Three different atoms in a one-dimensional trap

Atoms A, B and C of masses 4, 6 and 3 move on a continuous line, each in a harmonic trap with ħ = ω = 1. Pairs repel by gδ(x − x′), with g(AB) = 3, g(AC) = 10 and g(BC) = 3. E is the lowest level of odd parity of the internal motion, without the centre of mass's ½.

Bounds are rounded outwards (lower ones down, upper ones up). Gaps come from the printed numbers.

In mass-scaled coordinates this is a plane oscillator, where a pair of reduced mass μ makes a δ line of strength γ = g√μ: 3√(12/5) = 4.6476 for AB, 10√(12/7) = 13.093 for AC and 3√2 = 4.2426 for BC. Each ordering fills a wedge of angle φ, with cos²φ = (12/5) × (12/7)/4² = 9/35 (59.53°) for BAC, cos²φ = (12/5) × 2/6² = 2/15 (68.58°) for ABC and cos²φ = (12/7) × 2/3² = 8/21 (51.89°) for ACB. Free levels are 2, 2, 4, 4, 4, 4, 6, 6, …, and hard cores on all three pairs give 1 + 180°/68.58° in ABC, so 2 ≤ E ≤ 3.625.

In the free states with (1, 0) and (0, 1) quanta along and across AB, √π V = 4.6476 × [[1, 0], [0, 0]] + 13.093 × [[9/35, 0.4371], [0.4371, 26/35]] + 4.2426 × [[2/15, −0.3399], [−0.3399, 13/15]] ≈ [[8.580, 4.281], [4.281, 13.403]], with eigenvalues 6.078 and 15.905, so first order estimates 2 + 6.078/√π = 5.429, beyond even the hard-core value.

Weinstein weakens each line by letting it act on only n Hermite modes. With G their free resolvent, each negative eigenvalue of 1/γ + G(ε) is a level lifted above ε. Take ε = 3.18 and the mode x exp(−x²/2), which leaves 1.68 for the motion across. On one line G = Γ(−0.59)/2Γ(−0.09) = 0.1555. Between lines whose directions differ by θ, √π G = Σⱼ C(2j, j) 4⁻ʲ cos²ʲ⁻¹θ (cos²θ − 2j sin²θ)/(2j + 2 − ε):
AB and AC, θ = 59.53°: √(9/35) × [−1/1.18 − (43/70)/0.82 − (513/1960)/2.82 − (243/2800)/4.82 − 0.0264/6.82 + …], so the whole series gives G = −0.4899
AB and BC, θ = 68.58°: √(2/15) × [−1/1.18 − (4/5)/0.82 − (1/6)/2.82 − (19/675)/4.82 − (119/27000)/6.82 + …], so G = −0.3891
AC and BC, θ = 180° − 51.89°: −√(8/21) × [−1/1.18 − (3/7)/0.82 − (44/147)/2.82 − (200/1323)/4.82 − (640/9261)/6.82 + …], so G = 0.5303.
On AB, AC and BC, 1/γ + G = [[0.2152 + 0.1555, −0.4899, −0.3891], [−0.4899, 0.0764 + 0.1555, 0.5303], [−0.3891, 0.5303, 0.2357 + 0.1555]], with eigenvalues −0.270, −0.0074 and 1.27. Of two free levels under 3.18, none can stay, so E ≥ 3.18. At 3.23, [[0.415, −0.495, −0.395], [−0.495, 0.276, 0.531], [−0.395, 0.531, 0.435]] lifts one of two, too few.

Rayleigh–Ritz with polynomials in each wedge's polar coordinates gives upper bounds. Gaps are relative to the shift from 2, about 1.24.
n | trial functions | lower | upper | gap | time
1 | hard cores | 3.18 | 3.63 | 36% | 0.12 s
2 | 18 | 3.236 | 3.252 | 1.3% | 0.14 s
4 | 60 | 3.23998 | 3.24042 | 0.035% | 0.16 s
8 | 126 | 3.240344 | 3.240403 | 0.0048% | 0.24 s
16 | 270 | 3.2403935 | 3.2404024 | 0.00072% | 0.47 s
32 | 432 | 3.2404009 | 3.2404024 | 0.00012% | 1.1 s
So 3.2404009 ≤ E ≤ 3.2404024. Eight modes give 2.313 without AB (whose trial ⟨V⟩ is 0.187), 2.460 without AC (whose trial ⟨V⟩ is 0.0002) and 2.397 without BC (whose trial ⟨V⟩ is 0.166).

The same methods enclose the other low levels of this symmetry.
level | free | bounds (lower at n = 8) | all cores hard
second | 2 | [3.770045, 3.770119] | 1 + 180°/59.53° ≈ 4.024 in BAC
third | 4 | [4.204678, 4.204692] | 1 + 180°/51.89° ≈ 4.469 in ACB
fourth | 4 | [5.16908, 5.16931] | 3 + 180°/68.58° ≈ 5.625 in ABC
fifth | 4 | [5.70169, 5.70201] | 3 + 180°/59.53° ≈ 6.024 in BAC
sixth | 4 | [5.815512, 5.815574] | 1 + 360°/68.58° ≈ 6.249 in ABC

Scaling all couplings:
g(AB), g(AC), g(BC) | lower at n = 16 | upper
0.3, 1, 0.3 | 2.3005320 | 2.3005322
1.5, 5, 1.5 | 2.9476403 | 2.9476452
6, 20, 6 | 3.430053 | 3.430065
30, 100, 30 | 3.587641 | 3.587654